Lattice gas on the star lattice, with V₁, V₂ and W

The infinite star lattice has sites (0,−5), (−5,0), (5,0), (3,1), (1,3), (0,5), repeated with periods (4,4) and (−4,8), with metric R² = x² + xy + y². Each site has an occupation n = 0 or 1, and H = Σ V nᵢnⱼ + Σ W nᵢnⱼnₖ, counting each pair once, with couplings labelled by symmetry class. W acts on every image of the equilateral triangle (4,−1), (5,0), (3,1) (1/3 per site).

class | R² | example | pairs per site
1 | 3 | (5,0) to (3,1) | 1
2 | 4 | (3,1) to (1,3) | 1/2

Bound the least energy per site E₀ at each density θ from 0 to 1, for (V₁, V₂, W) = (3, 3, −1), (3, −2, 1) and (−6, 3, 1).

With spatial averages θ = ⟨n⟩, P = ⟨nᵢnⱼ⟩ and T = ⟨nᵢnⱼnₖ⟩, the energy per site is E = V₁P₁ + (1/2)V₂P₂ + (1/3)WT. An inequality that holds in every state of a small cluster can be averaged over all the cluster's symmetry images. That makes it a linear constraint on these moments in any configuration, periodic or not. Below, a, b, c, … are the values on a cluster's sites, in order, and brackets give the classes of their pairs. Coexisting domains of two structures attain the chord between their points (θ, E). Kanamori's method proves a chord to be E₀ by writing E minus the chord as a sum of nonnegative terms.

For (3, 3, −1), E = 3P₁ + (3/2)P₂ − (1/3)T. A search of periodic cells suggests these structures, with moments (θ, P₁, P₂, T):
I: the empty lattice; (0, 0, 0, 0); E = 0
II: particles only where y ≡ 3 mod 4 (6-site cell); (1/3, 0, 0, 0); E = 0
III: particles only where 2x + y ≡ 4, 5 mod 6 (6-site cell); (1/2, 1/6, 0, 0); E = 1/2
IV: vacancies only where y ≡ 1 mod 4 (6-site cell); (2/3, 1/3, 1/3, 0); E = 3/2
V: the full lattice; (1, 1, 1, 1); E = 25/6

On the equilateral triangle a (4,−1), b (5,0), c (3,1) [all pairs in class 1; abc in T], ⟨ab(1−c) + ac(1−b) + bc(1−a)⟩ = 3P₁ − 3T, so L₁ = P₁ − T ≥ 0.
Chord I–II is exact, as E = (1/3)L₁ + (8/3)P₁ + (3/2)P₂ ≥ 0.
On the sites of L₁, L₂ = ⟨(1−a)(1−b)(1−c)⟩ = 1 − 3θ + 3P₁ − T ≥ 0.
Chord II–III is exact, as E − (3θ − 1) = L₂ + (3/2)P₂ + (2/3)T ≥ 0.
On (3,1), (1,3) [in class 2], L₃ = ⟨(1−a)(1−b)⟩ = 1 − 2θ + P₂ ≥ 0.
Chord III–IV is exact, as E − (6θ − 5/2) = L₂ + (3/2)L₃ + (2/3)T ≥ 0.
On (5,0), (3,1) [in class 1], L₄ = ⟨(1−a)(1−b)⟩ = 1 − 2θ + P₁ ≥ 0.
Chord IV–V is exact, as E − (8θ − 23/6) = (1/3)L₂ + (3/2)L₃ + 2L₄ ≥ 0.

So at chemical potential μ the ground state has θ = 1/3 for 0 < μ < 3, θ = 1/2 for 3 < μ < 6 and θ = 2/3 for 6 < μ < 8. A linear program at fixed θ also bounds E₀, starting from the range that the one-site moment leaves each term alone (Fréchet's inequalities). The table gives its bound at the θ of II, III and IV as larger clusters are admitted, and the worst gap there, relative to the 7/12 by which III beats a random arrangement with the same θ, which has E = 13/12.

θ | 1/3 | 1/2 | 2/3 | gap
each term alone (Fréchet) | −1/9 | −1/6 | 23/18 | 114%
plus L on ≤ 3 sites | 0 | 1/2 | 3/2 | 0

For (3, −2, 1), E = 3P₁ − P₂ + (1/3)T. The candidates are:
I: θ = 0, E = 0
VI: particles only where y ≡ 0 mod 2 (6-site cell); (1/3, 0, 1/3, 0); E = −1/3
VII: vacancies only where x ≡ 0 mod 2 (6-site cell); (2/3, 1/3, 2/3, 0); E = 1/3
V: θ = 1, E = 7/3

On the sites of L₃, L₅ = ⟨b(1−a)⟩ = θ − P₂ ≥ 0.
Chord I–VI is exact, as E + θ = L₅ + 3P₁ + (1/3)T ≥ 0.
Chord VI–VII is exact, as E − (2θ − 1) = L₂ + L₅ + (4/3)T ≥ 0.
On the sites of L₁, ⟨a(1−b)(1−c) + b(1−a)(1−c) + c(1−a)(1−b)⟩ = 3θ − 6P₁ + 3T, so L₆ = θ − 2P₁ + T ≥ 0.
Chord VII–V is exact, as E − (6θ − 11/3) = (11/3)L₄ + L₅ + (1/3)L₆ ≥ 0.
So θ = 1/3 for −1 < μ < 2 and θ = 2/3 for 2 < μ < 6.

For (−6, 3, 1), E = −6P₁ + (3/2)P₂ + (1/3)T. The candidates are:
I: θ = 0, E = 0
VIII: particles only where x − y ≡ 1 mod 3 (6-site cell); (1/2, 1/2, 0, 1/2); E = −17/6
V: θ = 1, E = −25/6

Chord I–VIII is exact, as E + (17/3)θ = (16/3)L₁ + (17/3)L₆ + (3/2)P₂ ≥ 0.
Chord VIII–V is exact, as E − (−(8/3)θ − 3/2) = (16/3)L₁ + (3/2)L₃ + (17/3)L₆ ≥ 0.
So θ = 1/2 for −17/3 < μ < −8/3. At θ = 1/2 the linear program's bound, with Fréchet's inequalities always kept, drops from −17/6 to −3 without L₆. No other single L matters there.

The searches whose results were kept took 0.2 s.